Bounds on the inversion barrier of AsH₂Cl

AsH₂Cl has the mirror plane yz, with z pointing from As to Cl and the AsH₂ bisector tilted by ω from −z towards +y. The geometries, and the symmetries whose lowest states are wanted, are (each labelled in its own group):
ω | As–H | As–Cl | ∠HAsH | state | configuration
0° | 1.48 Å | 2.16 Å | 127° | ¹A₁ in C₂v | 11a₁² 12a₁² 5b₁² 13a₁² 5b₂² 6b₁² 6b₂²
20° | 1.50 Å | 2.18 Å | 115° | ¹A′ in Cs | 15a′² 16a′² 6a″² 17a′² 18a′² 7a″² 19a′²
82° | 1.54 Å | 2.22 Å | 91° | ¹A′ in Cs | 15a′² 16a′² 6a″² 17a′² 18a′² 7a″² 19a′²

At each geometry Ĥ is the Coulomb Hamiltonian of 14 electrons (38 more are frozen) in 10 orbitals: the highest occupied orbitals of restricted Hartree–Fock in cc-pVTZ, and the virtual combinations that complete the STO-3G space by largest overlap. Its rounded integrals define a finite-basis problem, not the continuum one. Bound the energy differences, in mEh, from k Lanczos steps on each Hartree–Fock (HF) determinant. Bounds are rounded outwards. Widths are taken from the printed bounds; other table entries, intermediate steps and diagnostics use unrounded values.

As exceptions, Ritz differences, bounds on differences and percentages based on them come from bounds that are already rounded. The percentage after “at least” is rounded down.

Count each spectrum from its own HF energy (−2694.942 Eh at 82°), so that the first Lanczos element is a₁ = 0. Later diagonal elements are a_k, and off-diagonal ones b_k. β is the second level rounded down, proved by an untimed Cholesky factorization of the whole matrix with its lowest state lifted. Percentages are the largest uncertified weights of excitations.
ω | HF energy | states | second level | β | largest part of b₁² | b₁ | a₂ | b₂
0° | 89.84959 | 1338 | 67% 6b₂² → 14a₁² | 311 | 11% 13a₁² → 14a₁² | 231.88 | 1331.10 | 479.73
20° | 78.08845 | 2528 | 92% 19a′ → 20a′ | 120 | 9.9% 17a′² → 20a′² | 236.55 | 1282.68 | 486.26
82° | 0 | 2528 | 82% 19a′ → 20a′ | 228 | 7.6% 6a″² → 8a″² | 235.33 | 1250.77 | 474.83

The lowest Ritz value U is an upper bound, and Temple's U − σ²/(β − U) a lower one. Lehmann's, the best from the same moments, is the lowest level after adding the diagonal element that makes β an eigenvalue. Take k = 2. At 82°, U = 1250.77/2 − √(1250.77²/4 + 235.33²) ≈ −42.81, with the residual σ = 474.83×42.81/√(235.33² + 42.81²) = 84.98, so Temple gives −42.81 − 84.98²/270.81 ≈ −69.5. Lehmann's extra element is 228 + 474.83²/(1250.77 − 228 + 235.33²/228) = 406.1, which gives −66.0. At 0°, U = 1331.10/2 − √(1331.10²/4 + 231.88²) ≈ −39.24, with the residual σ = 479.73×39.24/√(231.88² + 39.24²) = 80.04, so Temple gives −39.24 − 80.04²/350.24 ≈ −57.6. Lehmann's extra element is 311 + 479.73²/(1331.10 − 311 + 231.88²/311) = 503.9, which gives −55.2.

To enclose the difference between 0° and 82° (uncertified, 93.80), start from that of the HF energies, add a bound on the first one's correlation energy, and subtract the opposite bound on the second's. The correlation energies shown use Lehmann's bound:
k | ms | correlation, 82° | correlation, 0° | Ritz difference (no bound) | Temple | Lehmann | width/difference
1 | 8 | [−242.9, 0] | [−172.9, 0] | 89.8 | [−83.1, 332.8] | [−83.1, 332.8] | 4.4
2 | 15 | [−66.0, −42.8] | [−55.2, −39.2] | 93.4 | [75.0, 120.2] | [77.4, 116.7] | 0.42
3 | 22 | [−50.6, −46.7] | [−45.8, −42.7] | 93.85 | [89.7, 98.7] | [90.7, 97.8] | 0.076
4 | 30 | [−48.5, −47.4] | [−44.28, −43.44] | 93.81 | [92.50, 95.31] | [92.96, 94.91] | 0.021
6 | 45 | [−47.84, −47.68] | [−43.84, −43.73] | 93.80 | [93.57, 94.13] | [93.68, 93.96] | 0.0030

Against the uncertified −47.73 and −43.784, the printed upper bounds at k = 4 are off by 0.33 and 0.344, which cancel to 0.014 in their difference. In the enclosure they add, along with Lehmann's 0.77 and 0.496, to 1.94 before its own rounding. The first row to prove that 0° lies above 82° is k = 2. Correlation within this space raises the difference by at least 4.2%.

ω | largest weights (uncertified) | correlation, k = 6 | above 82° | kJ/mol | CCSD(T), kJ/mol
0° | 96% RHF | [−43.84, −43.73] | [93.68, 93.96] | [245.95, 246.70] | 222.5
20° | 95% RHF | [−48.02, −47.55] | [77.74, 78.38] | [204.1, 205.8] | 194
82° | 96% RHF | [−47.84, −47.68] | 0 | 0 | 0

No other symmetry of the same spin in this space falls below these bounds. So in this model any path from 82° through the 0° geometry climbs at least 245.95 kJ/mol; other paths are not bounded. The last column, uncertified, correlates the valence electrons in all of cc-pVTZ. It puts 0° 9.7% below the middle of its interval, an effect of the small space that the bounds do not cover.